Free energy of a mixed-spin Heisenberg cluster of seven sites

Quantum spins a, b, e of size 1 and c, d, f, g of size 1/2 have H = ΣJ S·S′ = −(a·b + a·e + b·e + f·g) + a·c + a·f + b·c + b·d + d·e + e·f. With ħ and Boltzmann's constant 1, bound F = −T ln Z at T = 1.

Bounds are rounded outwards (lower ones down, upper ones up), and the gaps between them come from the printed numbers.

There are 3³ × 2⁴ = 432 states. With X = S(S + 1) = 2 and 3/4, the means mₙ of Hⁿ over them are m₁ = 0, m₂ = ΣJ²XX′/3 = (3×2² + 6×(3/4)×2 + (3/4)²)/3 = 115/16 and, with four triangles, abc, abe, aef and bde, m₃ = (2/3)ΣΠ(JX) − ΣJ³XX′/6 = (2/3)(−3×3 − 8) − (−57/16)/6 = −1031/96. Exact integer traces give the next ones as 108127/768, −414355/768, 55138325/12288.

Adding angular momenta, −b·(a + e) ≥ −2, c·(a + b) ≥ −3/2, −a·e ≥ −1, f·(a + e) ≥ −3/2, d·(b + e) ≥ −3/2 and −f·g ≥ −1/4, so H ≥ −31/4. Likewise −(a·b + a·e + b·e) ≤ 3, c·(a + b) ≤ 1, f·(a + e) ≤ 1, d·(b + e) ≤ 1 and −f·g ≤ 3/4, so H ≤ 27/4.

Z/432 is the mean over the spectrum of φ(x) = exp(−x), whose derivatives alternate in sign. A Gauss, Radau or Lobatto rule replaces the spectrum by a few weighted nodes with the same first K moments. It fixes none, one or both of those two ends as nodes, and the others are the roots of an orthogonal polynomial. By Hermite's remainder it overestimates Z if it has a node at −31/4, and otherwise underestimates it.
K = 2: Radau gives (115/1076) φ(−31/4) + (961/1076) φ(115/124) ≈ 248.1 + 0.4, so F ≥ −11.584.
   Radau gives (729/844) φ(−115/108) + (115/844) φ(27/4) ≈ 2.505 + 0.0002, so F ≤ −6.986.
K = 3: Lobatto gives 0.06800 φ(−31/4) + 0.8640 φ(341/4332) + 0.06800 φ(27/4) ≈ 157.9 + 0.8 + 8×10⁻⁵, so F ≥ −11.136.
   Gauss, from the roots of 5520x² + 8248x − 39675, gives 0.36578 φ(−3.5302) + 0.6342 φ(2.036) ≈ 12.484 + 0.083, so F ≤ −8.599.
K = 4: Radau, from the roots of x² − 0.4141x − 5.418, gives 0.03059 φ(−31/4) + 0.4769 φ(−2.130) + 0.4925 φ(2.544) ≈ 71.02 + 4.01 + 0.04, so F ≥ −10.387.
   Radau, from the roots of 802512x² + 2335704x − 4557799, gives 0.26398 φ(−4.2476) + 0.7107 φ(1.337) + 0.02533 φ(27/4) ≈ 18.46 + 0.19 + 3×10⁻⁵, so F ≤ −8.994.
K = 5: Lobatto, from the roots of x² + 0.7426x − 5.509, gives 0.023649 φ(−31/4) + 0.38495 φ(−2.748) + 0.57976 φ(2.005) + 0.011643 φ(27/4) ≈ 54.90 + 6.01 + 0.08 + 1×10⁻⁵, so F ≥ −10.180.
   Gauss, from the roots of x³ + 3.44765x² − 14.4367x − 14.0404, gives 0.115155 φ(−5.58303) + 0.52136 φ(−0.8441) + 0.36348 φ(2.979) ≈ 30.62 + 1.21 + 0.02, so F ≤ −9.529.
K = 6: Radau, from the roots of x³ + 0.82485x² − 13.351x + 0.16920, gives 0.014863 φ(−31/4) + 0.1973 φ(−4.095) + 0.5064 φ(0.01268) + 0.2814 φ(3.258) ≈ 34.51 + 11.85 + 0.50 + 0.01, so F ≥ −9.916.
   Radau, from the roots of x³ + 4.84711x² − 10.3636x − 21.9885, gives 0.086449 φ(−5.9664) + 0.4607 φ(−1.440) + 0.4480 φ(2.559) + 0.004836 φ(27/4) ≈ 33.72 + 1.94 + 0.03 + 6×10⁻⁶, so F ≤ −9.643.

Twenty traces took 0.08 s. Gaps are relative to −T ln 432 − F, which is 3.74 at the last row's midpoint, and some odd K are skipped.
K | F ≥ | F ≤ | gap
6 | −9.916 | −9.643 | 7.3%
7 | −9.865 | −9.764 | 2.7%
8 | −9.819 | −9.785 | 0.91%
9 | −9.811 | −9.800 | 0.29%
10 | −9.8051 | −9.8023 | 0.075%
12 | −9.80368 | −9.80355 | 0.0035%
14 | −9.8036097 | −9.8036045 | 0.00014%
15 | −9.8036080 | −9.8036068 | 3.2×10⁻⁵%
For the lower bound at K = 6, the bond-by-bond floor −37/4 gives −10.144, and the floor −7.46 from a certified diagonalization gives −9.878.

The susceptibility has χT = tr M²e^(−H/T)/Z, with M = ΣSᶻ. The same rules bound that trace, on the spectrum weighted by M², and it is divided by the opposite bound on Z. The mean of M² over all states is ΣX/3 = 3, that of M²H is (2/9)ΣJXX′ = −19/24, and higher powers of H give 170/9, −38779/1152, 737773/2304, −22445197/18432. With K = 12:
T | F ≥ | F ≤ | χT ≥ | χT ≤
4 | −25.267 | −25.266 | 3.075 | 3.076
2 | −14.192 | −14.191 | 2.834 | 2.835
1 | −9.804 | −9.803 | 2.059 | 2.060
1/2 | −8.37 | −8.35 | 1.37 | 1.45
1/4 | −7.92 | −7.81 | 0.71 | 1.98